Saturation field of competing exchange on a 1/3-depleted simple cubic lattice, J = (−2, 1, 0.5)

Spins 1/2 sit on an infinite simple cubic lattice with 1/3 of its sites removed. Its 3D cell has six sites (A1 to A3, B1 to B3), and A2(0,0,−1) is A2 shifted by (0,0,−1) cells. Each cell's twelve bonds form three symmetry classes:
class 1, J₁ = −2: A1–A2(0,0,−1), A1–A3(1,0,−1), A2–A3 (making chains)
class 2, J₂ = 1: A1–B1, A1–B3, A2–B1(−1,0,0), A2–B2, A3–B2(−1,−1,0), A3–B3(0,−1,0) (making chains)
class 3, J₃ = 0.5: B1–B2, B1–B3(1,0,0), B2–B3 (making chains)
H = Σ J Sᵢ·Sⱼ − h Σ Sᶻᵢ counts each bond once, with ħ = 1. Bound h*, the least h at which the fully polarized state is a ground state.

Bounds are rounded outwards (lower ones down, upper ones up). Gaps come from the printed bounds.

Let p₁, p₂, p₃ average the singlet projector Π = 1/4 − S·S by class, and n average ν = 1/2 − Sᶻ. A cell's energy exceeds the polarized state's by 6p₁ − 6p₂ − 1.5 p₃ + 6hn. Since 0 ≤ Πᵢⱼ ≤ νᵢ + νⱼ, and the antiferromagnetic couplings sum to 2 at A1 and 3 at B1, h* ≤ 3.

Give a magnon, or one flipped spin, the amplitudes u = −3, 2, −2, 6, −6, 6 on A1, A2, A3, B1, B2, B3, changing sign with each step along the first or third axis. A bond's Π is then (Δu)²/2, and by class Σ(Δu)² is 2 × 1² + 4² = 18, 4 × 8² + 2 × 9² = 418 and 3 × 12² = 432. So h* ≥ (−2 × 18 + 418 + 0.5 × 432)/(2 × 125) = 299/125 = 2.392.

This optimized state lies below the polarized one for h under its entry, by interval arithmetic.
state | h* ≥
one magnon, with Bloch phases (141°, −120°, −120°) per cell | 2.443
A search for compact bound states of two, three or four magnons found none that beats one magnon.

Spread the coefficients of 6p₁ − 6p₂ − 1.5 p₃ + 6hn over a cluster to make an operator W, perhaps with added terms whose weights cancel over equivalent places. If W ≥ 0, then summing its symmetry copies shows that no state lies below the polarized one, so h* ≤ h. Here is one of 12 clusters tried with tuned weights, the best trade-off of bound and simplicity in its size range:
I, a hexagon: A1, B3, B1(−1,0,0), A1(−1,0,0), A3(0,0,−1), A2(0,0,−1)
The table has the best h at which a search by Newton's method certified each, to 0.001, with the number of free weights in brackets.
cluster | sites | equal weights | tuned weights | added pair terms | added three-site terms | gap relative to 2.443 | seconds
I | 6 | 2.975 | 2.444 (2) | 2.444 (4) | 2.444 (5) | 0.041% | 0.6

At h = 2.45, number the sites of I from 1 to 6 and share out these weights evenly:
Π, class 1, total 6: 4 over 1–6, 4–5; 2 over 5–6
Π, class 2, total −6: −6 over 1–2, 3–4
Π, class 3, total −1.5: −1.5 over 2–3
ν, A sites, total 7.35: 8.6 over 1, 4; −1.25 over 5, 6
ν, B sites, total 7.35: 7.35 over 2, 3
With 1 to 6 flipped spins, W's lowest levels are 0.0074, 0.089, 0.093, 1.2, 7.2, 15. Interval Cholesky factorization proves W ≥ 0.0073 outside the polarized state, where it vanishes, so h* ≤ 2.45. The table's 2.444 comes from a separate certificate at that h, with the weights tuned to seven decimals.

The best upper bound is the table's entry for I with tuned weights, whose certificate isn't printed. So 2.443 ≤ h* ≤ 2.444. The two sides are only 0.001 apart.